The minimal polynomial of four Pauli strings on four qubits

Each site has a spin ½ with Pauli matrices X, Y, Z, and a string is a product of these. Without writing a matrix, find the lowest eigenvalue E₀ of
  (a) H = −3Z₁ + 3Y₂X₃ − 3Z₂Z₄ + 2Z₃X₄
  (b) H = 2Z₁ + 2Y₂X₃ − Z₂Z₄ − Z₃X₄
  (c) H = −3Z₁ − 3Y₂X₃ − 2Z₂Z₄ − Z₃X₄
  (d) H = 2Z₁ − Y₂X₃ + 2Z₂Z₄ + 2Z₃X₄

(a) In H², only commuting pairs leave cross terms:
  2(−3Z₁)(3Y₂X₃) = −18Z₁Y₂X₃
  2(−3Z₁)(−3Z₂Z₄) = 18Z₁Z₂Z₄
  2(−3Z₁)(2Z₃X₄) = −12Z₁Z₃X₄
Multiplying on,
  H² = 31 − 18Z₁Y₂X₃ + 18Z₁Z₂Z₄ − 12Z₁Z₃X₄
  H³ = −225Z₁ + 147Y₂X₃ − 147Z₂Z₄ + 98Z₃X₄
  H⁴ = 1753 − 1116Z₁Y₂X₃ + 1116Z₁Z₂Z₄ − 744Z₁Z₃X₄

Try H⁴ = a + bH + cH² + dH³. Four of the coefficients require
  Z₁Y₂X₃: −18c = −1116
  constant: a + 31c = 1753
  Z₁: −3b − 225d = 0
  Y₂X₃: 3b + 147d = 0
The only solution is a = −169, b = 0, c = 62, d = 0, and it fits every string. No lower degree works, so the eigenvalues are exactly the roots of x⁴ − 62x² + 169 = (x² − 6x − 13)(x² + 6x − 13). The factor x² + 6x − 13 first vanishes at −3 − √22 ≈ −7.69 and x² − 6x − 13 first vanishes at 3 − √22 ≈ −1.69. The lowest root is −3 − √22 ≈ −7.6904.

Dividing out that root leaves q(x) = x³ + (−3 − √22)x² + (−31 + 6√22)x − 39 + 13√22, with q(E₀) = −528 − 72√22, and the projector on the lowest level is
  q(H)/q(E₀) = (1/4)[1 + Z₁ − (3√22/22)Y₂X₃ + (3√22/22)Z₂Z₄ − (√22/11)Z₃X₄ − (3√22/22)Z₁Y₂X₃ + (3√22/22)Z₁Z₂Z₄ − (√22/11)Z₁Z₃X₄].
Its trace is 16·(1/4) = 4, the number of ground states, and each coefficient in the bracket is that string's mean over them. As a check, ⟨H⟩ = −3 + 3·(−3√22/22) − 3·(3√22/22) + 2·(−√22/11) = −3 − √22.

(b) The cross terms are
  2(2Z₁)(2Y₂X₃) = 8Z₁Y₂X₃
  2(2Z₁)(−Z₂Z₄) = −4Z₁Z₂Z₄
  2(2Z₁)(−Z₃X₄) = −4Z₁Z₃X₄
Multiplying on,
  H² = 10 + 8Z₁Y₂X₃ − 4Z₁Z₂Z₄ − 4Z₁Z₃X₄
  H³ = 44Z₁ + 36Y₂X₃ − 18Z₂Z₄ − 18Z₃X₄
  H⁴ = 196 + 160Z₁Y₂X₃ − 80Z₁Z₂Z₄ − 80Z₁Z₃X₄

Try H⁴ = a + bH + cH² + dH³. Four of the coefficients require
  Z₁Y₂X₃: 8c = 160
  constant: a + 10c = 196
  Z₁: 2b + 44d = 0
  Y₂X₃: 2b + 36d = 0
The only solution is a = −4, b = 0, c = 20, d = 0, which fits every string and gives x⁴ − 20x² + 4 = (x² − 4x − 2)(x² + 4x − 2). The factor x² + 4x − 2 first vanishes at −2 − √6 ≈ −4.45 and x² − 4x − 2 first vanishes at 2 − √6 ≈ −0.45. The lowest root is −2 − √6 ≈ −4.4495.

Now q(x) = x³ + (−2 − √6)x² + (−10 + 4√6)x − 4 + 2√6, with q(E₀) = −96 − 32√6, and
  q(H)/q(E₀) = (1/4)[1 − Z₁ − (√6/3)Y₂X₃ + (√6/6)Z₂Z₄ + (√6/6)Z₃X₄ + (√6/3)Z₁Y₂X₃ − (√6/6)Z₁Z₂Z₄ − (√6/6)Z₁Z₃X₄].
Its trace is 16·(1/4) = 4. As a check, ⟨H⟩ = 2·(−1) + 2·(−√6/3) − √6/6 − √6/6 = −2 − √6.

(c) The cross terms are
  2(−3Z₁)(−3Y₂X₃) = 18Z₁Y₂X₃
  2(−3Z₁)(−2Z₂Z₄) = 12Z₁Z₂Z₄
  2(−3Z₁)(−Z₃X₄) = 6Z₁Z₃X₄
Multiplying on,
  H² = 23 + 18Z₁Y₂X₃ + 12Z₁Z₂Z₄ + 6Z₁Z₃X₄
  H³ = −153Z₁ − 123Y₂X₃ − 82Z₂Z₄ − 41Z₃X₄
  H⁴ = 1033 + 828Z₁Y₂X₃ + 552Z₁Z₂Z₄ + 276Z₁Z₃X₄

Try H⁴ = a + bH + cH² + dH³. Four of the coefficients require
  Z₁Y₂X₃: 18c = 828
  constant: a + 23c = 1033
  Z₁: −3b − 153d = 0
  Y₂X₃: −3b − 123d = 0
The only solution is a = −25, b = 0, c = 46, d = 0, which fits every string and gives x⁴ − 46x² + 25 = (x² − 6x − 5)(x² + 6x − 5). The factor x² + 6x − 5 first vanishes at −3 − √14 ≈ −6.74 and x² − 6x − 5 first vanishes at 3 − √14 ≈ −0.74. The lowest root is −3 − √14 ≈ −6.7417.

Now q(x) = x³ + (−3 − √14)x² + (−23 + 6√14)x − 15 + 5√14, with q(E₀) = −336 − 72√14, and
  q(H)/q(E₀) = (1/4)[1 + Z₁ + (3√14/14)Y₂X₃ + (√14/7)Z₂Z₄ + (√14/14)Z₃X₄ + (3√14/14)Z₁Y₂X₃ + (√14/7)Z₁Z₂Z₄ + (√14/14)Z₁Z₃X₄].
Its trace is 16·(1/4) = 4. As a check, ⟨H⟩ = −3 − 3·(3√14/14) − 2·(√14/7) − √14/14 = −3 − √14.

(d) The cross terms are
  2(2Z₁)(−Y₂X₃) = −4Z₁Y₂X₃
  2(2Z₁)(2Z₂Z₄) = 8Z₁Z₂Z₄
  2(2Z₁)(2Z₃X₄) = 8Z₁Z₃X₄
Multiplying on,
  H² = 13 − 4Z₁Y₂X₃ + 8Z₁Z₂Z₄ + 8Z₁Z₃X₄
  H³ = 62Z₁ − 21Y₂X₃ + 42Z₂Z₄ + 42Z₃X₄
  H⁴ = 313 − 104Z₁Y₂X₃ + 208Z₁Z₂Z₄ + 208Z₁Z₃X₄

Try H⁴ = a + bH + cH² + dH³. Four of the coefficients require
  Z₁Y₂X₃: −4c = −104
  constant: a + 13c = 313
  Z₁: 2b + 62d = 0
  Y₂X₃: −b − 21d = 0
The only solution is a = −25, b = 0, c = 26, d = 0, which fits every string and gives x⁴ − 26x² + 25 = (x − 5)(x − 1)(x + 1)(x + 5). The lowest root is −5.

Now q(x) = x³ − 5x² − x + 5, with q(E₀) = −240, and
  q(H)/q(E₀) = (1/4)[1 − Z₁ + (1/3)Y₂X₃ − (2/3)Z₂Z₄ − (2/3)Z₃X₄ − (1/3)Z₁Y₂X₃ + (2/3)Z₁Z₂Z₄ + (2/3)Z₁Z₃X₄].
Its trace is 16·(1/4) = 4. As a check, ⟨H⟩ = 2·(−1) − 1/3 + 2·(−2/3) + 2·(−2/3) = −5.